The mixture A₃B₂C in a two-dimensional trap, with Gaussian forces

Three bosons A of mass 4, two bosons B of mass 1 and one particle C of mass 2 move in ℝ², each with p²/2m + ½mx² (ħ = ω = 1). A pair at distance r has V = exp(−r²) for AA, V = 2 exp(−r²) for AB, V = −exp(−r²) for AC, V = 0 for BB and V = 0.5 exp(−r²) for BC. E is the ground-state energy.

Bounds, including those on the pairs' levels, are rounded outwards (lower ones down, upper ones up); a tiny safety margin can shift even round values. The gap and percentages come from the printed numbers.

The total mass is 12 + 2 + 2 = 16. Post's identity makes H − 1 a sum of pair terms ½wp² + ½kr² + V, with k = mm′/16 and w = (m + m′)²/(16mm′). Bazley's projection certifies their levels.
pair | number | k | w | √(wk) | first order | level ≥
AA | 3 | 1 | 1/4 | 0.5000 | 0.5000 + 0.6667 | 1.1022
AB | 6 | 1/4 | 25/64 | 0.3125 | 0.3125 + 0.8889 | 0.7898
AC | 3 | 1/2 | 9/32 | 0.3750 | 0.3750 − 0.5714 | −0.2669
BB | 1 | 1/16 | 1/4 | 0.1250 | 0.1250 + 0 | 0.1250
BC | 2 | 1/8 | 9/32 | 0.1875 | 0.1875 + 0.2000 | 0.3403
So E ≥ 1 + 3 × 1.1022 + 6 × 0.7898 − 3 × 0.2669 + 0.1250 + 2 × 0.3403 = 9.0503.

The internal kinetic energy of A₃ and B₂ can be reshared, since any normalized mix of pᵢ − P/N, pⱼ − P′/N′ and two species' relative momentum is conjugate to r, with P and P′ their total momenta. A share s from N bosons of total mass M gives like pairs w = 4s/M, and n unlike pairs √w = Σ√(s(N − 1)²/Mn) + √((M + M′)²/16MM′n). A gives 0.34 (was 3/4) to AA, 0.14 (was 1/8) to AB and 0.52 (was 1/8) to AC; B gives 0.75 (was 3/4) to AB, 0.17 (was 1/8) to BB and 0.08 (was 1/8) to BC (0.52 s to optimize).
pair | w, rounded down | √(wk) | first order | level ≥
AA | 0.34 × 1/3 ≥ 0.11333 | 0.3366 | 0.3366 + 0.7481 | 1.0070
AB | [√(0.14 × 1/18) + √(0.75 × 1/12) + √(49/576)]² ≥ 0.39672 | 0.3149 | 0.3149 + 0.8851 | 0.7919
AC | [√(0.52 × 1/9) + √(49/288)]² ≥ 0.42621 | 0.4616 | 0.4616 − 0.5199 | −0.1236
BB | 0.17 × 2 ≥ 0.34000 | 0.14577 | 0.1458 + 0 | 0.1457
BC | [√(0.08 × 1/4) + √(1/8)]² ≥ 0.24499 | 0.1750 | 0.1750 + 0.2083 | 0.3316
Now E ≥ 1 + 3 × 1.0070 + 6 × 0.7919 − 3 × 0.1236 + 0.1457 + 2 × 0.3316 = 9.2105.

From above take exp(−½Σar²), with a = 0.66 for AA, 0.072 for AB, 0.82 for AC, 0.091 for BB and 0.068 for BC. A pair has ⟨r²⟩ = R and ⟨exp(−r²)⟩ = (1 + R)^(−1), where R is its resistance in a network of conductances a. Modes within A have stiffness 3 × 0.66 + 2 × 0.072 + 1 × 0.82 = 2.944 and within B have stiffness 3 × 0.072 + 2 × 0.091 + 1 × 0.068 = 0.466. Energies are rounded up.
pair | R | (1/2)a(1/m + 1/m′) | (1/2)kR | ⟨V⟩ | all such pairs
AA | 2/2.944 ≈ 0.6793 | 0.1650 | 0.3397 | 0.5955 | 3.3006
AB | (2/3)/2.944 + (1/2)/0.466 + 1/0.5609 ≈ 3.082 | 0.0450 | 0.3853 | 0.4900 | 5.5218
AC | (2/3)/2.944 + 1/2.56344 ≈ 0.61655 | 0.3075 | 0.1542 | −0.6186 | −0.4707
BB | 2/0.466 ≈ 4.292 | 0.0910 | 0.1342 | 0 | 0.2252
BC | (1/2)/0.466 + 1/0.5035 ≈ 3.059 | 0.0510 | 0.1912 | 0.1232 | 0.7308
With the centre of mass, E ≤ 10.3077.

So 9.2105 ≤ E ≤ 10.3077. The gap 1.0972 is 16% of the trial state's Σ|⟨V⟩| = 6.83, and resharing closed 13% of Post's. Gaussians of the unrounded widths overshoot the reshared levels by totals of 0.0349 for AA, 0.8865 for AB, 0.0145 for AC, 0.0281 for BB and 0.0457 for BC, leaving 0.0875 for the trial state's extra kinetic energy and rounding. Repulsion wins, as E is above the free 6.

Changing only AB gives:
V for AB | A's share to AB | Post | reshared | upper
−2 exp(−r²) | 0.656 | −1.067 | −0.340 | 0.086
exp(−r²) | 0.1 | 8.137 | 8.302 | 8.666
4 exp(−r²) | 0.21 | 9.891 | 10.066 | 12.825